Kerr modes with frequency doubling on an infinite decorated chain of three sites per cell

The a are boson annihilation operators, with no limit on the numbers n = a†a. H is the sum of h over all shifts of the site numbers by multiples of 3. Enclose the ground-state energy per cell, e₀, for
  (a) h = 2a₁†a₁ + a₂†a₂ + a₃†a₃ + 3a₁†²a₁² + a₂†²a₂² + 3a₃†²a₃² − (12a₁ + 12a₂ + 8a₃ + a₂†²a₁ + a₃†²a₁ + 3a₄†²a₁ + a₅†²a₂ + 3a₆†²a₂ + h.c.)
  (b) h = −2a₁†a₁ − 4a₂†a₂ − 4a₃†a₃ + 3a₁†²a₁² + 2a₂†²a₂² + 2a₃†²a₃² − (3a₂ + 2a₂†²a₁ + 6a₃†²a₁ + 4a₄†²a₁ + 4a₅†²a₂ + 4a₆†²a₂ + h.c.)
  (c) h = 6a₁†a₁ + 2a₂†a₂ − 4a₃†a₃ + 3a₁†²a₁² + 2a₂†²a₂² + 2a₃†²a₃² − (2a₁ + 6a₂ + 2a₃ + 3a₂†²a₁ + 2a₃†²a₁ + 3a₄†²a₁ + 3a₅†²a₂ + 2a₆†²a₂ + h.c.)
  (d) h = a₁†a₁ + 4a₂†a₂ + a₃†a₃ + 2a₁†²a₁² + a₂†²a₂² + a₃†²a₃² − (6a₁ + 8a₂ + 6a₃ + 4a₂†²a₁ + a₃†²a₁ + 2a₄†²a₁ + a₅†²a₂ + a₆†²a₂ + h.c.)

Bounds are rounded outwards (lower ones down, upper ones up). Percentages come from the rounded numbers as printed.

(a) With |A|² = A†A, put each term that changes the n's into a square:
  (1/4)|4a₁ − a₂²|² = 4a₁†a₁ + (1/4)a₂†²a₂² − (a₂†²a₁ + h.c.)
  (1/2)|2a₁ − a₃²|² = 2a₁†a₁ + (1/2)a₃†²a₃² − (a₃†²a₁ + h.c.)
  (3/2)|2a₁ − a₄²|² = 6a₁†a₁ + (3/2)a₄†²a₄² − (3a₄†²a₁ + h.c.)
  (1/3)|3a₂ − a₅²|² = 3a₂†a₂ + (1/3)a₅†²a₅² − (a₅†²a₂ + h.c.)
  (1/4)|4a₂ − 3a₆²|² = 4a₂†a₂ + (9/4)a₆†²a₆² − (3a₆†²a₂ + h.c.)
  (6/5)|−5 + 2a₁|² = 30 + (24/5)a₁†a₁ − (12a₁ + h.c.)
  (6/7)|−7 + 2a₂|² = 42 + (24/7)a₂†a₂ − (12a₂ + h.c.)
  (4/5)|−5 + 2a₃|² = 20 + (16/5)a₃†a₃ − (8a₃ + h.c.)
Since a†²a² = n(n − 1), what is left, up to shifts, is −92 and a function of each whole number n:
  (3/2)n₁(n₁ − 1) − (74/5)n₁ ≥ −44, at n₁ = 5
  (5/12)n₂(n₂ − 1) − (66/7)n₂ ≥ −407/7, at n₂ = 12
  (1/4)n₃(n₃ − 1) − (11/5)n₃ ≥ −6, at n₃ = 5
The squares are nonnegative, so adding all this gives e₀ ≥ −1401/7 ≥ −200.1429.

For an upper bound, take coherent states with α = (2.2, 3.2, 2.2) in every cell, which replace each a and a† by its α. Then ⟨h⟩ = 2·4.84 + 10.24 + 4.84 + 3·23.4256 + 104.8576 + 3·23.4256 − 24·2.2 − 24·3.2 − 16·2.2 − 2·22.528 − 2·10.648 − 6·10.648 − 2·32.768 − 6·15.488 = −183.3328.

Hence −200.1429 ≤ e₀ ≤ −183.3328, a gap of 9.2% of the trial energy's depth below the vacuum (at 0).

(b) Take
  (1/3)|6a₁ − a₂²|² = 12a₁†a₁ + (1/3)a₂†²a₂² − (2a₂†²a₁ + h.c.)
  |6a₁ − a₃²|² = 36a₁†a₁ + a₃†²a₃² − (6a₃†²a₁ + h.c.)
  |4a₁ − a₄²|² = 16a₁†a₁ + a₄†²a₄² − (4a₄†²a₁ + h.c.)
  (2/3)|6a₂ − a₅²|² = 24a₂†a₂ + (2/3)a₅†²a₅² − (4a₅†²a₂ + h.c.)
  (2/3)|6a₂ − a₆²|² = 24a₂†a₂ + (2/3)a₆†²a₆² − (4a₆†²a₂ + h.c.)
  (3/5)|−5 + a₂|² = 15 + (3/5)a₂†a₂ − (3a₂ + h.c.)
What is left, up to shifts, is −15 and
  2n₁(n₁ − 1) − 66n₁ ≥ −578, at n₁ = 17
  n₂(n₂ − 1) − (263/5)n₂ ≥ −3591/5, at n₂ = 27
  (1/3)n₃(n₃ − 1) − 4n₃ ≥ −14, at n₃ = 6
So e₀ ≥ −6626/5 = −1325.2.

For an upper bound, take coherent states with α = (4, 5, 5) in every cell. Then ⟨h⟩ = −2·16 − 4·25 − 4·25 + 3·256 + 2·625 + 2·625 − 6·5 − 4·100 − 12·100 − 8·64 − 8·125 − 8·125 = −1106.

Hence −1325.2 ≤ e₀ ≤ −1106, a gap of 20% of the trial energy's depth below the vacuum (at 0).

(c) Take
  (1/2)|6a₁ − a₂²|² = 18a₁†a₁ + (1/2)a₂†²a₂² − (3a₂†²a₁ + h.c.)
  (2/3)|3a₁ − a₃²|² = 6a₁†a₁ + (2/3)a₃†²a₃² − (2a₃†²a₁ + h.c.)
  |3a₁ − a₄²|² = 9a₁†a₁ + a₄†²a₄² − (3a₄†²a₁ + h.c.)
  |3a₂ − a₅²|² = 9a₂†a₂ + a₅†²a₅² − (3a₅†²a₂ + h.c.)
  |2a₂ − a₆²|² = 4a₂†a₂ + a₆†²a₆² − (2a₆†²a₂ + h.c.)
  (2/3)|−3 + a₁|² = 6 + (2/3)a₁†a₁ − (2a₁ + h.c.)
  (3/2)|−4 + a₂|² = 24 + (3/2)a₂†a₂ − (6a₂ + h.c.)
  (2/3)|−3 + a₃|² = 6 + (2/3)a₃†a₃ − (2a₃ + h.c.)
What is left, up to shifts, is −36 and
  2n₁(n₁ − 1) − (83/3)n₁ ≥ −329/3, at n₁ = 7
  (1/2)n₂(n₂ − 1) − (25/2)n₂ ≥ −169/2, at n₂ = 13
  (1/3)n₃(n₃ − 1) − (14/3)n₃ ≥ −56/3, at n₃ = 7
So e₀ ≥ −1493/6 ≥ −248.8334.

For an upper bound, take coherent states with α = (2.5, 3.5, 2.5) in every cell. Then ⟨h⟩ = 6·6.25 + 2·12.25 − 4·6.25 + 3·39.0625 + 2·150.0625 + 2·39.0625 − 4·2.5 − 12·3.5 − 4·2.5 − 6·30.625 − 4·15.625 − 6·15.625 − 6·42.875 − 4·21.875 = −214.3125.

Hence −248.8334 ≤ e₀ ≤ −214.3125, a gap of 16% of the trial energy's depth below the vacuum (at 0).

(d) Take
  (2/3)|6a₁ − a₂²|² = 24a₁†a₁ + (2/3)a₂†²a₂² − (4a₂†²a₁ + h.c.)
  (1/3)|3a₁ − a₃²|² = 3a₁†a₁ + (1/3)a₃†²a₃² − (a₃†²a₁ + h.c.)
  (2/3)|3a₁ − a₄²|² = 6a₁†a₁ + (2/3)a₄†²a₄² − (2a₄†²a₁ + h.c.)
  (1/4)|4a₂ − a₅²|² = 4a₂†a₂ + (1/4)a₅†²a₅² − (a₅†²a₂ + h.c.)
  (1/2)|2a₂ − a₆²|² = 2a₂†a₂ + (1/2)a₆†²a₆² − (a₆†²a₂ + h.c.)
  (3/2)|−4 + a₁|² = 24 + (3/2)a₁†a₁ − (6a₁ + h.c.)
  (8/5)|−5 + a₂|² = 40 + (8/5)a₂†a₂ − (8a₂ + h.c.)
  3|−2 + a₃|² = 12 + 3a₃†a₃ − (6a₃ + h.c.)
What is left, up to shifts, is −76 and
  (4/3)n₁(n₁ − 1) − (67/2)n₁ ≥ −455/2, at n₁ = 13
  (1/12)n₂(n₂ − 1) − (18/5)n₂ ≥ −407/10, at n₂ = 22
  (1/6)n₃(n₃ − 1) − 2n₃ ≥ −7, at n₃ = 6
So e₀ ≥ −1756/5 = −351.2.

For an upper bound, take coherent states with α = (3.5, 4.5, 3) in every cell. Then ⟨h⟩ = 12.25 + 4·20.25 + 9 + 2·150.0625 + 410.0625 + 81 − 12·3.5 − 16·4.5 − 12·3 − 8·70.875 − 2·31.5 − 4·42.875 − 2·91.125 − 2·40.5 = −321.3125.

Hence −351.2 ≤ e₀ ≤ −321.3125, a gap of 9.3% of the trial energy's depth below the vacuum (at 0).